Sums of squares for a spin-½ chain with XX, XZ, ZX and YY terms

Each site n ∈ ℤ has a spin ½, with Pauli matrices Xₙ, Yₙ, Zₙ, and

H = Σₙ [−XₙXₙ₊₁ − 0.75 (XₙZₙ₊₁ + ZₙXₙ₊₁) − YₙYₙ₊₁].

Bound the ground-state energy per site, e, by writing H as a constant plus squares.

Bounds are rounded outwards (lower ones down, upper ones up), but values after ≈ are rounded to the nearest. Gaps come from the printed numbers, unless stated otherwise.

Term by term, e ≥ −3.5. Anticommuting terms do better, with a term shared among its translates where that helps: (−0.375X₁Z₂ − 0.375X₂Z₃)² = 0.28125 and (−X₁X₂ − 0.75Z₁X₂ − Y₂Y₃)² = 2.5625, so e ≥ −√0.28125 − √2.5625 ≥ −2.132.

A square A†A has a nonnegative mean, and a Pauli string's lies in [−1, 1]. Write ≃ for equality once summed over translates.
A = 5Y₁ − 9Y₂ + 3iX₂X₃ − 4iZ₂X₃ − 3iZ₂Z₃ has A†A = 140 − 90Y₁Y₂ − 72X₂X₃ − 54X₂Z₃ + 18Y₂Y₃ − 54Z₂X₃ ≃ 140 − 72X₁X₂ − 54X₁Z₂ − 72Y₁Y₂ − 54Z₁X₂.
The summand of H is then ≃ (1/72) A†A − 35/18, so e ≥ −35/18 ≈ −1.9444.

Matrix-product states of bond dimension χ give e ≤ −1.720 (χ = 2), −1.736 (χ = 4) and −1.737 (χ = 8 to 32). The best product state found has −1.401, which puts the correlation energy at about 0.336. Gaps to −1.737 below are fractions of that.

A semidefinite program finds the best squares built from all strings, of limited length, in a window of sites, with leftover terms of H bounded by their size:

most factors | most sites spanned | window | strings | e ≥ | gap | time
1 | 1 | 4 | 13 | −2.803 | 317% | 0.01 s
1 | 1 | 12 | 37 | −2.803 | 317% | 0.02 s
2 | 2 | 4 | 40 | −1.926 | 56% | 0.01 s
2 | 2 | 10 | 112 | −1.803 | 20% | 0.08 s
2 | 3 | 6 | 100 | −1.819 | 24% | 0.07 s
3 | 3 | 4 | 112 | −1.926 | 56% | 0.05 s
3 | 3 | 6 | 208 | −1.812 | 22% | 0.4 s
2 | 3 | 10 | 184 | −1.784 | 14% | 0.7 s
3 | 3 | 8 | 304 | −1.776 | 12% | 3 s
3 | 4 | 6 | 397 | −1.812 | 22% | 2 s

So −1.776 ≤ e ≤ −1.737. The lower bound comes from the row (3, 3, 8), by a separate certificate that is not printed. The row (2, 2, 10) falls from −1.803 to −1.851 when the squares may not use Zₙ anywhere, −1.851 without Xₙ, −1.826 without YₙXₙ₊₁, −1.826 without XₙYₙ₊₁, −1.808 without ZₙYₙ₊₁, −1.808 without YₙZₙ₊₁ and −1.805 without Yₙ. Dropping XₙZₙ₊₁ alone widens its unrounded gap by under 2%. Other strings, which it uses no more than these, were not tested.

uncertified mean | best row's optimum | trial state
XₙXₙ₊₁ | 0.485 | 0.513
XₙZₙ₊₁ | 0.507 | 0.500
ZₙXₙ₊₁ | 0.507 | 0.500
YₙYₙ₊₁ | 0.531 | 0.475